80 spins with all-to-all anisotropic exchange: bounds from sums of squares

80 spins ½ in a fully symmetric state have antiferromagnetic couplings along x and ferromagnetic ones along y, in a field (15, 0, 80). On the 81 states of S = 40, with [S_x, S_y] = iS_z,
H = S_x² − 3 S_y² − 15 S_x − 80 S_z.
Bound the lowest eigenvalue E.

Bounds are rounded outwards (lower ones down, upper ones up). Gaps and percentages come from the printed numbers, unless stated otherwise.

A coherent state along the unit vector n has ⟨S_x²⟩ = 1580 n_x² + 20, so ⟨H⟩ = 1580 n_x² − 4740 n_y² − 600 n_x − 3200 n_z − 40. At n = (0.047, √0.883547, 0.338), E ≤ −5334.32. At the unrounded minimum the curvatures of ⟨H⟩/S are 209.81 and 315.47, so harmonic fluctuations would lower its −5334.325 by (√315.47 − √209.81)²/4, to −5337.009 (uncertified). With m the projection on the unrounded best n, the states m = 39 and 38 lie 263 and 519 above m = 40, and |⟨40|H|38⟩| ≈ 37.6. Mixing m ≥ 38 gives E ≤ −5337.034, m ≥ 36 gives E ≤ −5337.085 and m ≥ 32 gives E ≤ −5337.087.

Berezin–Lieb. H is an integral over coherent-state projectors, which resolve the identity, of a function found by S_x → 41 n_x and S_x² → 41·41.5 n_x² − 20.5. So E is at least that function's minimum on the sphere. The function is 1701.5 n_x² − 5104.5 n_y² − 615 n_x − 3280 n_z + 41. Adding 5104.5 (n² − 1) and completing squares, E ≥ 41 − 5104.5 − 307.5²/6806 − 1640²/5104.5 ≥ −5604.31.

Real squares. Adding 3 times the Casimir S_x² + S_y² + S_z² = 1640 gives H + 4920 = 4 S_x² + 3 S_z² − 15 S_x − 80 S_z. Completing each square, E ≥ −4920 − 7.5²/4 − 40²/3 ≥ −5467.40. Equality would need the sharp values S_x = 1.875 and S_z ≈ 13.3, against ΔS_x ΔS_y ≥ |⟨S_z⟩|/2 ≈ 6.65.

Complex squares are positive too, and bring in the commutators:
A = 4.0001 S_x + 0.02 iS_y − 7.5, A†A = 16.00080001 S_x² + 0.0004 S_y² − 60.0015 S_x − 0.080002 S_z + 56.25,
B = 3.0001 S_z − 39.99, B†B = 9.00060001 S_z² − 239.947998 S_z + 1599.2001.
With 3.0001 times the Casimir,
H + 4920.164 = 4.0001 S_x² + 0.0001 S_y² + 3.0001 S_z² − 15 S_x − 80 S_z = A†A/4.0001 + B†B/3.0001 + r S_y² − 7.5²/4.0001 − 39.99²/3.0001,
where r = 0.0001 − 0.02²/4.0001 ≈ 2.5×10⁻⁹ > 0. So E ≥ −4920.164 − 7.5²/4.0001 − 39.99²/3.0001 ≥ −5467.28.

Diagonalization gives E ≤ −5337.08717, which is about 2.76 below the best coherent state's −5334.325. Gaps are shares of that 2.76. The ground state's unrounded moments give ⟨A†A/4.0001⟩ ≈ 65, ⟨B†B/3.0001⟩ ≈ 65 and ⟨r S_y²⟩ ≈ 3.5×10⁻⁶. The harmonic estimate is too high by 2.8%. The best sums of squares of polynomials of degree d in the spin give these bounds, beside the (uncertified) moments of their dual solutions. Each row has its own certificate, which isn't printed, so d = 1 can beat the rounded squares above.
d | operators | E ≥ | gap | ⟨S_x²⟩ | ⟨S_y²⟩ | ⟨S_z²⟩ | ⟨S_x⟩ | ⟨S_z⟩ | time
1 | 4 | −5467.27219 | 4717% | 3.55 | 1458.77 | 177.69 | 1.87 | 13.33 | 20 ms
2 | 9 | −5337.26738 | 6.5% | 19.63 | 1414.90 | 205.47 | 1.90 | 13.55 | 60 ms
3 | 16 | −5337.08727 | 0.0036% | 19.82 | 1415.03 | 205.15 | 1.90 | 13.54 | 0.1 s
exact | – | −5337.08718 | – | 19.82 | 1415.03 | 205.15 | 1.90 | 13.54 | –

For other spins, with the linear terms multiplied by S/40, the energy, that scale and each method's gap are below. The row S = 40 uses the figures above, and the others unrounded ones.
S | E ≤ | scale | Berezin–Lieb | real squares | d = 1 | d = 2
10 | −331.77 | 0.765 | 9079% | 4240% | 4225% | 30%
20 | −1331.78 | 1.43 | 9494% | 4563% | 4555% | 14%
40 | −5337.08 | 2.76 | 9682% | 4721% | 4717% | 6.5%
80 | −21368.79 | 5.44 | 9758% | 4794% | 4791% | 3.2%